Hooke's atom, between two solvable couplings

Two electrons in ℝ³ have H = ½(p₁² + p₂² + r₁² + r₂²) + V in oscillator units, with V = 12/r at distance r. In atomic units that is ω = 1/144. E is the lowest level with relative angular momentum 4 (a singlet) and an unexcited centre of mass.

Bounds are rounded outwards (lower ones down, upper ones up), and λ's fraction of the way between the solvable couplings is rounded down. Relative errors come from the printed numbers.

Write the state as f(r) times the free r⁴ exp(−r²/4). On f, H = 7 + K + V, and means ⟨…⟩ have the weight r¹⁰ exp(−r²/2). Here Krᵏ = k rᵏ − k(k + 9) rᵏ⁻². With V = λ/r and ε = E − 7, f = Σcₖrᵏ needs k(k + 9)cₖ = λcₖ₋₁ + (k − 2 − ε)cₖ₋₂, with c₀ = 1.

To end at degree 3 the series needs ε = 3, and then c₁ = (1/10)λ, c₂ = −3/22 + (1/220)λ², c₃ = −(37/3960)λ + (1/7920)λ³ and c₄ = 3/1144 − (1/3744)λ² + (1/411840)λ⁴. The largest zero of c₄, λ² = 55 + √1945, λ ≈ 9.955006, gives the nodeless ground state f ≈ 1 + 0.9955r + 0.3141r² + 0.03155r³.

To end at degree 4 the series needs ε = 4, and then c₁ = (1/10)λ, c₂ = −2/11 + (1/220)λ², c₃ = −(53/3960)λ + (1/7920)λ³, c₄ = 1/143 − (89/205920)λ² + (1/411840)λ⁴ and c₅ = (1049/3603600)λ − (23/2882880)λ³ + (1/28828800)λ⁵. The largest zero of c₅, λ² = 115 + √4833, λ ≈ 13.58381, gives likewise f ≈ 1 + 1.358r + 0.6569r² + 0.1347r³ + 0.009914r⁴.

ε(λ) is concave, being a minimum of linear functions, and λ = 12 lies at least 0.56354 of the way from 9.955006 to 13.58381, so ε ≥ 3 + 0.56354 ≥ 3.5635. The two exact states, used as trial states, give the tangents 3 + 2.044994 × 0.281547 ≤ 3.5758 and 4 − 1.58381 × 0.269871 ≤ 3.5726, whose slopes are their means of 1/r. The chord can be rescaled. Give the first problem 0.44 of the relative kinetic energy and 0.425 of the trap, and the second the rest. They use 9.955006(0.44³ × 0.425)^¼ + 13.58381(0.56³ × 0.575)^¼ ≈ 11.9998 of λ, so ε ≥ (17/2)√(0.44 × 0.425) + (19/2)√(0.56 × 0.575) − 11/2 ≥ 3.5664.

At λ = 12 itself, take ε = 3.549, the best from a scan, and stop at degree 4, working with exact coefficients and rounding only for display:
f ≈ 1 + 1.2r + 0.49323r² + 0.079442r³ + 0.0036404r⁴
(K + V − 3.549)f ≈ 7.073×10⁻⁵r³ + 0.001642r⁴.
Both are positive, so Barta gives ε ≥ 3.549.
With 3.74 and degree 3:
f ≈ 1 + 1.2r + 0.48455r² + 0.070182r³
(K + V − 3.74)f ≈ −0.0009273r² − 0.05193r³.
Their signs differ everywhere, so the mean energy is lower and ε ≤ 3.74.

⟨Krᵏ⟩ = 0 and ⟨r⟩ = μ = (256/63)√(2/π) ≈ 3.242198 give ⟨r²⟩ = 11, ⟨r³⟩ = 12μ, ⟨r⁴⟩ = 143, ⟨r⁵⟩ = 168μ, ⟨r⁶⟩ = 2145, ⟨r⁷⟩ = 2688μ and ⟨r⁸⟩ = 36465. So Barta's unrounded f has ⟨f²⟩ ≈ 225.01, mean 3.549 + 0.019766739 and variance 5.5157×10⁻⁵. The series ends at degree 5 with one change of sign at λ ≈ 10.33, where the second level is therefore at least 5, and it rises with λ, so Temple subtracts 5.5157×10⁻⁵/(5 − 3.568766739).

Against the estimate ε ≈ 3.56873748 from 14 powers:
method | ε | relative error
chord | ≥ 3.5635 | 0.15%
rescaled chord | ≥ 3.5664 | 0.065%
series of degree 4 | ≥ 3.549 | 0.55%
Temple | ≥ 3.5687282 | 0.00026%
better tangent | ≤ 3.5726 | 0.11%
series of degree 3 | ≤ 3.74 | 4.8%
mean of Barta's f | ≤ 3.568767 | 0.00083%
Hence 10.5687282 ≤ E ≤ 10.568767.